A sum of squares for a multi-spin Ising model in a transverse field on a graph of six sites and ten bonds

Each site has a spin ½ with Pauli matrices X, Y, Z, and a string is a product of these. Enclose the lowest eigenvalue E₀ of
  (a) H = −2Z₂Z₃Z₅ − 2Z₂Z₃Z₆ − 2Z₂Z₄Z₅ − 2Z₂Z₄Z₆ − 2Z₂Z₅Z₆ − 2Z₃Z₅Z₆ − 2Z₄Z₅Z₆ − X₁ − X₂ − X₃ − X₄ − X₅ − X₆
  (b) H = Z₂Z₃Z₅ + Z₂Z₃Z₆ + Z₂Z₄Z₅ + Z₂Z₄Z₆ + Z₂Z₅Z₆ + Z₃Z₅Z₆ + Z₄Z₅Z₆ − X₁ − X₂ − X₃ − X₄ − X₅ − X₆

Bounds are rounded outwards (lower ones down, upper ones up). Unless stated otherwise, percentages come from the rounded numbers as printed.

(a) Giving each term its own lowest eigenvalue, E₀ ≥ −20. The aim is to write the energy as a constant plus squares A†A, whose means cannot be negative. H is unchanged by the site permutations (3 4) and (5 6). Average the ground state over the group that these generate, and write ≃ between operators that then have equal means. Then H ≃ −8Z₂Z₃Z₅ − 2Z₂Z₅Z₆ − 4Z₃Z₅Z₆ − X₁ − X₂ − 2X₃ − 2X₅. In A†A, two strings with real coefficients leave a cross term only if they commute, and a relative factor i reverses that. Take
  A₁ = 8 − 4Z₂Z₄Z₅ − 2Z₂Z₅Z₆ − X₂ − 2X₅ + iY₄ − Z₂Z₅
    A₁†A₁ = 91 − 64Z₂Z₄Z₅ − 32Z₂Z₅Z₆ − 16X₂ − 32X₅ − 16Z₂Z₅ + 16Z₄Z₆ − 8Z₂X₄Z₅ + 8Z₄ + 4Z₆ + 4X₂X₅ ≃ 91 − 64Z₂Z₃Z₅ − 32Z₂Z₅Z₆ − 16X₂ − 32X₅ − 16Z₂Z₅ + 16Z₃Z₅ − 8Z₂X₃Z₅ + 8Z₃ + 4Z₅ + 4X₂X₅
  A₂ = 2Y₂Z₄Z₅ − 2Y₂Z₄Z₆ + Z₂Z₄Y₆
    A₂² = 9 − 8Z₅Z₆ − 4X₂X₆ ≃ 9 − 8Z₅Z₆ − 4X₂X₅
  A₃ = 8 − 3Z₂Z₄Z₅ − 6Z₄Z₅Z₆ − 3X₄ − iZ₂Y₄Z₆ + Z₅Z₆
    A₃†A₃ = 120 − 48Z₂Z₄Z₅ − 96Z₄Z₅Z₆ − 48X₄ + 16Z₅Z₆ + 36Z₂Z₆ − 12Z₂Z₄Z₆ + 12Z₂X₄Z₅ − 12Z₄ ≃ 120 − 60Z₂Z₃Z₅ − 96Z₃Z₅Z₆ − 48X₃ + 16Z₅Z₆ + 36Z₂Z₅ + 12Z₂X₃Z₅ − 12Z₃
Let W = 3A₁†A₁ + 3A₂² + 2A₃†A₃, and compare it with the energy term by term:
operator | coefficient in W | in 48H
Z₂Z₃Z₅ | 3·(−64) + 2·(−60) = −312 | −384
Z₂Z₅Z₆ | 3·(−32) = −96 | −96
Z₃Z₅Z₆ | 2·(−96) = −192 | −192
X₁ | 0 | −48
X₂ | 3·(−16) = −48 | −48
X₃ | 2·(−48) = −96 | −96
X₅ | 3·(−32) = −96 | −96
Z₂Z₅ | 3·(−16) + 2·36 = 24 | 0
Z₃Z₅ | 3·16 = 48 | 0
Z₂X₃Z₅ | 3·(−8) + 2·12 = 0 | 0
Z₃ | 3·8 + 2·(−12) = 0 | 0
Z₅ | 3·4 = 12 | 0
X₂X₅ | 3·4 + 3·(−4) = 0 | 0
Z₅Z₆ | 3·(−8) + 2·16 = 8 | 0
1 | 3·91 + 3·9 + 2·120 = 540 | 0
So 48H ≃ W − 540 − 72Z₂Z₃Z₅ − 48X₁ − 24Z₂Z₅ − 48Z₃Z₅ − 12Z₅ − 8Z₅Z₆. As ⟨W⟩ ≥ 0 and no string's mean exceeds 1 in size, E₀ ≥ (−540 − 72 − 48 − 24 − 48 − 12 − 8)/48 = −47/3 ≥ −15.6667.

For an upper bound, take the state with X₁ = Z₂Z₃Z₅ = Z₂Z₃Z₆ = Z₂Z₅Z₆ = Z₃Z₅Z₆ = Z₄Z₅Z₆ = 1. Only products of the fixed strings have nonzero means, so ⟨Z₂Z₄Z₅⟩ = ⟨Z₂Z₄Z₆⟩ = 1, ⟨X₂⟩ = ⟨X₃⟩ = ⟨X₄⟩ = ⟨X₅⟩ = ⟨X₆⟩ = 0. This gives ⟨H⟩ = −2 − 2 − 2 − 2 − 2 − 2 − 2 − 1 = −15.

Hence −15.6667 ≤ E₀ ≤ −15, a gap of 4.4% of the trial energy's depth below the spectrum's mean (at 0). Numerically (uncertified) E₀ ≈ −15.3199, so the lower bound has 52% of the slack. Of the unrounded lower bound's slack in the ground state, in shares rounded to add up, the squares in turn hold 47%, 18%, 16%, and the leftover terms 19%.

(b) Term by term, E₀ ≥ −13. Average as before. Then H ≃ 4Z₂Z₃Z₅ + Z₂Z₅Z₆ + 2Z₃Z₅Z₆ − X₁ − X₂ − 2X₃ − 2X₅. Take
  A₁ = 6 + 3Z₂Z₃Z₅ + 2Z₃Z₅Z₆ − 2X₃ − 2X₅ − iY₂ − Z₂Z₅
    A₁†A₁ = 59 + 36Z₂Z₃Z₅ + 24Z₃Z₅Z₆ − 24X₃ − 24X₅ − 12Z₂Z₅ + 12Z₂Z₆ − 6X₂Z₃Z₅ − 6Z₃ − 4Z₂Z₃Z₆ + 8X₃X₅ + 4Z₂X₃Z₅ + 2X₂Z₅ ≃ 59 + 32Z₂Z₃Z₅ + 24Z₃Z₅Z₆ − 24X₃ − 24X₅ − 6X₂Z₃Z₅ − 6Z₃ + 8X₃X₅ + 4Z₂X₃Z₅ + 2X₂Z₅
  A₂ = 5 + 3Z₂Z₄Z₆ − 6X₂ + 5iY₂Z₅Z₆ − Z₂Z₅
    A₂†A₂ = 96 + 30Z₂Z₄Z₆ − 60X₂ − 10Z₂Z₅ + 30X₂Z₄Z₅ − 6Z₄Z₅Z₆ + 60Z₂Z₅Z₆ − 10X₂Z₆ ≃ 96 + 30Z₂Z₃Z₅ − 60X₂ − 10Z₂Z₅ + 30X₂Z₃Z₅ − 6Z₃Z₅Z₆ + 60Z₂Z₅Z₆ − 10X₂Z₅
  A₃ = 10X₃ − 4X₆ − 3iY₃ − 5iZ₂Y₃Z₅ − 2Z₂Z₆
    A₃†A₃ = 154 − 80X₃X₆ + 60Z₃ + 100Z₂Z₃Z₅ − 40Z₂X₃Z₆ + 30Z₂Z₅ ≃ 154 − 80X₃X₅ + 60Z₃ + 100Z₂Z₃Z₅ − 40Z₂X₃Z₅ + 30Z₂Z₅
Let W = 10A₁†A₁ + 2A₂†A₂ + A₃†A₃:
operator | in W | in 120H
Z₂Z₃Z₅ | 10·32 + 2·30 + 100 = 480 | 480
Z₂Z₅Z₆ | 2·60 = 120 | 120
Z₃Z₅Z₆ | 10·24 + 2·(−6) = 228 | 240
X₁ | 0 | −120
X₂ | 2·(−60) = −120 | −120
X₃ | 10·(−24) = −240 | −240
X₅ | 10·(−24) = −240 | −240
X₂Z₃Z₅ | 10·(−6) + 2·30 = 0 | 0
Z₃ | 10·(−6) + 60 = 0 | 0
X₃X₅ | 10·8 − 80 = 0 | 0
Z₂X₃Z₅ | 10·4 − 40 = 0 | 0
X₂Z₅ | 10·2 + 2·(−10) = 0 | 0
Z₂Z₅ | 2·(−10) + 30 = 10 | 0
1 | 10·59 + 2·96 + 154 = 936 | 0
So 120H ≃ W − 936 + 12Z₃Z₅Z₆ − 120X₁ − 10Z₂Z₅. Thus E₀ ≥ (−936 − 12 − 120 − 10)/120 = −539/60 ≥ −8.9834.

For an upper bound, take these blocks side by side (unnormalized, with Z = 1 on ↑):
  |↑⟩ + |↓⟩ on site 1, with ⟨X₁⟩ = 1
  |↑↓⟩ + |↓↑⟩ + 7|↓↓⟩ on sites 2 and 4, with ⟨X₂⟩ = ⟨X₄⟩ = 14/51, ⟨Z₂⟩ = ⟨Z₄⟩ = −49/51, ⟨Z₂Z₄⟩ = 47/51
  |↑⟩ + 5|↓⟩ on site 3, with ⟨X₃⟩ = 5/13, ⟨Z₃⟩ = −12/13
  |↑↓⟩ + |↓↑⟩ + 7|↓↓⟩ on sites 5 and 6, with ⟨X₅⟩ = ⟨X₆⟩ = 14/51, ⟨Z₅⟩ = ⟨Z₆⟩ = −49/51, ⟨Z₅Z₆⟩ = 47/51
A term's mean is the product of its parts' means in the blocks. This gives ⟨H⟩ = (−49/51)·(−12/13)·(−49/51) + (−49/51)·(−12/13)·(−49/51) + (47/51)·(−49/51) + (47/51)·(−49/51) + (−49/51)·(47/51) + (−12/13)·(47/51) + (−49/51)·(47/51) − 1 − 14/51 − 5/13 − 14/51 − 14/51 − 14/51 ≤ −8.5792.

Hence −8.9834 ≤ E₀ ≤ −8.5792, a gap of 4.7% of the trial energy's depth below the spectrum's mean (at 0). Numerically E₀ ≈ −8.6702, so the lower bound has 77% of the slack. The squares hold 36%, 20%, 39%, and the leftover terms 5%.